Ground state of a quantum graph with one independent loop and four Dirichlet ends

The wires are AB, AC, CD, CF, FH, FI, BO, DO of length 1; BE, CE, EG, AO, DO of length 2. On each, the Hamiltonian is −d²/dx². At an end marked O, ψ = 0. At the vertices A to I, ψ is continuous and its outgoing slopes add up to zero. Bound the lowest level λ₁.

Bounds are rounded outwards (lower ones down, upper ones up), and the tabulated energies are rounded up. Gaps come from the printed bounds.

The total length is 18, and cutting CF, EG, FH or FI would isolate a part from O, so rearrangement onto an interval with one free end gives λ₁ ≥ π²/1296 ≥ 0.00761.

The torsion function w solves −w″ = 1. Its vertex values, named after the vertices, obey Σ(own − neighbour's)/ℓ = Σℓ/2, summed over a vertex's wires, of lengths ℓ:

5A − 2B − 2C = 4
−2A + 5B − E = 4
−2A + 7C − 2D − E − 2F = 5
−2C + 5D = 4
−B − C + 3E − G = 6
−2C + 6F − 2H − 2I = 3
−E + G = 2
−2F + 2H = 1
−2F + 2I = 1

So (A, B, C, D, E, F, G, H, I) = (1444, 1255, 1903, 942, 2483, 2468, 2935, 2581, 2581)/226.

wire | ℓ | w, with x from the first end | maximum | ∫w | ∫w²
AB | 1 | 722/113 − 38x/113 − x²/2 | 6.389 at A | 6.05 | 36.72
AC | 1 | 722/113 + 286x/113 − x²/2 | 8.420 at C | 7.49 | 56.42
BE | 2 | 1255/226 + 420x/113 − x²/2 | 10.99 at E | 17.21 | 153.00
CD | 1 | 1903/226 − 424x/113 − x²/2 | 8.420 at C | 6.38 | 42.18
CE | 2 | 1903/226 + 258x/113 − x²/2 | 10.99 at E | 20.07 | 202.62
CF | 1 | 1903/226 + 3x − x²/2 | 10.92 at F | 9.75 | 95.66
EG | 2 | 2483/226 + 2x − x²/2 | 12.987 at G | 24.64 | 304.28
FH | 1 | 1234/113 + x − x²/2 | 11.42 at H | 11.25 | 126.67
FI | 1 | 1234/113 + x − x²/2 | 11.42 at I | 11.25 | 126.67
AO | 2 | 722/113 − 248x/113 − x²/2 | 6.389 at A | 7.06 | 31.74
BO | 1 | 1255/226 − 571x/113 − x²/2 | 5.553 at B | 2.86 | 10.75
DO | 1 | 471/113 − 829x/226 − x²/2 | 4.168 at D | 2.17 | 6.15
DO | 2 | 471/113 − 245x/226 − x²/2 | 4.168 at D | 4.83 | 14.63

For a positive function, the least value of −w″/w is a lower bound (Barta), so λ₁ ≥ 1/max w ≥ 0.07700. As a trial state, w gives λ₁ ≤ ∫w/∫w² ≈ 131.0/1207, at most 0.1086.

A bound on λ₂ comes from the trace of the Green function. Between vertices it is the inverse R of the conductance matrix, and 226R has the lower triangle

A: 164
B: 84 145
C: 100 65 185
D: 40 26 74 120
E: 92 105 125 50 341
F: 100 65 185 74 125 411
G: 92 105 125 50 341 125 793
H: 100 65 185 74 125 411 125 637
I: 100 65 185 74 125 411 125 411 637

Setting ψ = 0 at all vertices lowers no level, and reduces Σ1/λₙ by T = Σℓ(Rᵤᵤ + Rᵤᵥ + Rᵥᵥ)/3 = (393 + 449 + 1182 + 379 + 1302 + 781 + 2950 + 1459 + 1459 + 328 + 145 + 120 + 240)/678 = 33/2. It leaves the lowest levels π²/4 and π²/4. So 1/λ₁ ≤ T + 4/π², or λ₁ ≥ 0.05915, and 1/λ₂ ≤ T + 8/π² − 1/0.1086, or λ₂ ≥ 0.123.

With more digits, the energy of w is 131.020/1207.47 ≈ 0.10851, and its variance is 18/1207.47 − 0.10851² ≈ 0.003133. Temple's bound is 0.10851 − 0.003133/(0.123 − 0.10851), which leaves nothing. Each further step solves −v″ = w and replaces w by v. The table gives its energy and variance, and Temple's bound both with λ₂ ≥ 0.123 and with λ₂ ≥ 0.262, which an exact count of levels proves.

step | upper | variance | lower, with 0.123 | with 0.262 | smaller gap/upper | time so far
1 | 0.10851 | 0.003133 | no bound | 0.0880 | 19% | <1 ms
2 | 0.10566 | 3.77×10⁻⁵ | 0.10348 | 0.10541 | 0.24% | 2 ms
3 | 0.105579 | 1.57×10⁻⁶ | 0.105488 | 0.105568 | 0.010% | 3 ms
4 | 0.10557255 | 1.6×10⁻⁷ | 0.1055633 | 0.1055715 | 0.00099% | 5 ms